A quantum dot of 23 unit cubes in four layers

Layer 1:
· · · · ·
· · · A ·
· B C D ·
E F · · ·

Layer 2:
· G · H ·
· · I J ·
· · K L M
N · O P ·

Layer 3:
Q R S T ·
· · U V ·
· · · · ·
· · · · ·

Layer 4:
· · W · ·
· · · · ·
· · · · ·
· · · · ·

Layers are stacked along z, with x to the right and y up the page. Bound the lowest eigenvalue λ of the continuum −∇² in the union of A to W, with ψ = 0 on its surface. Which shared faces matter most to the lower bound?

Bounds are rounded outwards (lower ones down, upper ones up). Gaps and losses come from the printed bounds.

Enlarging the dot lowers λ, so the enclosing 5×4×4 box gives λ ≥ π²(1/25 + 1/16 + 1/16) ≥ 1.628. The ball of the same volume 23, with a radius just under 1.7642, lies lower too (Faber–Krahn), so λ ≥ π²/1.7642² ≥ 3.171. Along a wall-to-wall chord of length ℓ, the kinetic energy is at least π²/ℓ² per unit probability. Summed over the axis-parallel chords through a point, 1/ℓ² is 1/16 + 1/9 + 1/4 = 61/144 in J and L; 1/9 + 1/9 + 1/4 = 17/36 in K; 1/16 + 1/4 + 1/4 = 9/16 in S and T; 1/9 + 1/4 + 1/4 = 11/18 in D, I and V; 1/4 + 1/4 + 1/4 = 3/4 in U; 1/16 + 1/4 + 1 = 21/16 in H, P and R; and no less in A, B, C, E, F, G, M, N, O, Q and W. So λ ≥ 61π²/144 ≥ 4.180.

A plane section, which costs at least its own lowest level (certified separately), can replace two of the chords. Each cube then pays for its section and for the chord normal to it.

normal | sections and their lower bounds | a cheapest cube | λ ≥
x | ADHJLPTV 3.60; CIKOSUW 7.45; BF, EN, GR 12.33; M, Q 19.73 | T: 3.60 + π²/16 | 4.21
y | BCDKLM 4.49; AIJUV 4.69; GHQRSTW 7.11; EFN 9.58; OP 12.33 | L: 4.49 + π²/16 | 5.10
z | HIJKLMOP 3.20; QRSTUV 4.69; ABCDEF 8.44; G, N, W 19.73 | J: 3.20 + π²/9 | 4.29

The inscribed 2×3×1 box IJKLOP gives λ ≤ 49π²/36 ≤ 13.44. A better trial state mixes the normalized ground states of four boxes, each extended by zero: u₁ on IJKLOP (2×3×1, level 13.44), u₂ on ADJL (1×2×2, level 14.81), u₃ on CDKL (2×1×2, level 14.81) and u₄ on IJUV (2×1×2, level 14.81). Where they overlap, (∫uᵢuⱼ, ∫∇uᵢ·∇uⱼ) is (0.291, 1.77) for u₁u₂; (0.429, 2.60) for u₁u₃; (0.214, 1.30) for u₁u₄; (0.360, 2.67) for u₂u₃; (0.114, 0.283) for u₂u₄. These are rounded to the safe side, and ψ = 10u₁ + 6u₂ + 7u₃ + 4u₄ has ∫ψ² ≥ 348.812 and ∫|∇ψ|² ≤ 3758.074, so λ ≤ 10.78.

Hersch's method gives each shared face its own number p, and adds p∫ψ² over that face to the energy on one side and −p∫ψ² on the other, which changes nothing in total. Each cube then separates into intervals with these Robin coefficients at their ends (∞ at walls), and λ is at least the lowest cube's level. The table gives each interval's two coefficients and its ground state, with rounded constants and coordinates measured within the cube, and adds up the exact levels, each rounded down.

cube | x ends: ground state | y | z | level ≥
A | (∞, ∞): sin(πx) | (−0.9, ∞): sin(0.542(1−y)) | (∞, −1.8): sinh(1.68z) | 9.86 + 0.29 − 2.82 = 7.33
B | (∞, −2.9): sinh(2.88x) | (2.9, ∞): sin(2.44(1−y)) | (∞, ∞): sin(πz) | −8.31 + 5.96 + 9.86 = 7.51
C | (2.9, −1.1): sinh(0.942x + 0.34) | (∞, ∞): sin(πy) | (∞, −1.5): sinh(1.29z) | −0.89 + 9.86 − 1.66 = 7.31
D | (1.1, ∞): sin(2.06(1−x)) | (∞, 0.9): sin(1.99y) | (∞, −1.3): sinh(0.978z) | 4.24 + 3.97 − 0.96 = 7.25
E | (∞, −3): sinh(2.98x) | (∞, ∞): sin(πy) | (∞, 3.5): sin(2.52z) | −8.91 + 9.86 + 6.34 = 7.29
F | (3, ∞): sin(2.46(1−x)) | (∞, −2.9): sinh(2.88y) | (∞, ∞): sin(πz) | 6.03 − 8.31 + 9.86 = 7.58
G | (∞, ∞): sin(πx) | (∞, ∞): sin(πy) | (∞, −3.5): sinh(3.49z) | 9.86 + 9.86 − 12.21 = 7.51
H | (∞, ∞): sin(πx) | (−1.9, ∞): sinh(1.80(1−y)) | (∞, −0.8): sin(0.759z) | 9.86 − 3.24 + 0.57 = 7.19
I | (∞, −0.8): sin(0.759x) | (0.4, ∞): sin(1.79(1−y)) | (∞, 0.6): sin(1.88z) | 0.57 + 3.20 + 3.53 = 7.30
J | (0.8, ∞): sin(1.96(1−x)) | (0.2, 1.9): sin(1.18(1−y) + 0.56) | (1.8, 0.8): cos(1.42z − 0.90) | 3.83 + 1.39 + 2.00 = 7.22
K | (∞, −0.2): sin(1.43x) | (2.1, −0.4): sin(0.736y + 0.34) | (1.5, ∞): sin(2.17(1−z)) | 2.05 + 0.54 + 4.72 = 7.31
L | (0.2, 3.5): sin(1.35(1−x) + 0.37) | (2.4, −0.2): sin(0.982y + 0.39) | (1.3, ∞): sin(2.12(1−z)) | 1.82 + 0.96 + 4.49 = 7.27
M | (−3.5, ∞): sinh(3.49(1−x)) | (∞, ∞): sin(πy) | (∞, ∞): sin(πz) | −12.21 + 9.86 + 9.86 = 7.51
N | (∞, ∞): sin(πx) | (∞, ∞): sin(πy) | (−3.5, ∞): sinh(3.49(1−z)) | 9.86 + 9.86 − 12.21 = 7.51
O | (∞, −0.4): sin(1.26x) | (∞, −2.1): sinh(2.03y) | (∞, ∞): sin(πz) | 1.59 − 4.12 + 9.86 = 7.33
P | (0.4, ∞): sin(1.79(1−x)) | (∞, −2.4): sinh(2.36y) | (∞, ∞): sin(πz) | 3.20 − 5.56 + 9.86 = 7.50
Q | (∞, −3.5): sinh(3.49x) | (∞, ∞): sin(πy) | (∞, ∞): sin(πz) | −12.21 + 9.86 + 9.86 = 7.51
R | (3.5, −3): sinh(3.00x + 1.3) | (∞, ∞): sin(πy) | (3.5, ∞): sin(2.52(1−z)) | −9.00 + 9.86 + 6.34 = 7.20
S | (3, −0.4): sin(0.856x + 0.28) | (−0.9, ∞): sin(0.542(1−y)) | (∞, 3.5): sin(2.52z) | 0.73 + 0.29 + 6.34 = 7.36
T | (0.4, ∞): sin(1.79(1−x)) | (−0.9, ∞): sin(0.542(1−y)) | (0.8, ∞): sin(1.96(1−z)) | 3.20 + 0.29 + 3.83 = 7.32
U | (∞, −0.1): sin(1.50x) | (∞, 0.9): sin(1.99y) | (−0.6, ∞): sin(1.05(1−z)) | 2.26 + 3.97 + 1.10 = 7.33
V | (0.1, ∞): sin(1.63(1−x)) | (∞, 0.9): sin(1.99y) | (−0.8, ∞): sin(0.759(1−z)) | 2.66 + 3.97 + 0.57 = 7.20
W | (∞, ∞): sin(πx) | (∞, ∞): sin(πy) | (−3.5, ∞): sinh(3.49(1−z)) | 9.86 + 9.86 − 12.21 = 7.51

Hence λ ≥ 7.19, set by H, which beats the planes' 5.10. Subdividing tightens this. Each row below uses the optimal p on its grid for the lower bound, and Rayleigh–Ritz with piecewise triquadratic functions for the upper one. Graded parts grow as 1:3:5 from both ends.

parts per side | numbers p | functions | lower | upper | gap/upper | time
1 | 29 | 59 | 7.29 | 9.06 | 20% | 20 ms
2 equal | 392 | 903 | 7.84 | 8.84 | 11% | 70 ms
4 equal | 3776 | 9359 | 8.25 | 8.74 | 5.6% | 0.9 s
4 graded | 3776 | 9359 | 8.37 | 8.71 | 3.9% | 1.0 s
6 graded | 13464 | 34199 | 8.51 | 8.69 | 2.1% | 7.3 s

The undivided cubes give 7.293 with optimal p. Here one face at a time is held at p = 0, a plain Neumann cut, and the others are re-optimized.

face | size of its best p | λ ≥ | loss
L–M | 3.53 | 6.923 | 0.370
D–L | 1.30 | 6.929 | 0.364
A–J | 1.74 | 6.992 | 0.301
H–J | 1.90 | 7.011 | 0.282
C–K | 1.58 | 7.023 | 0.270
I–J | 0.83 | 7.029 | 0.264
L–P | 2.43 | 7.058 | 0.235
S–W | 3.53 | 7.063 | 0.230
J–V | 0.78 | 7.151 | 0.142
K–O | 2.13 | 7.179 | 0.114
S–U | 0.93 | 7.206 | 0.087
T–V | 0.90 | 7.211 | 0.082
I–U | 0.63 | 7.213 | 0.080
A–D | 1.00 | 7.220 | 0.073

No other face costs more than the last row.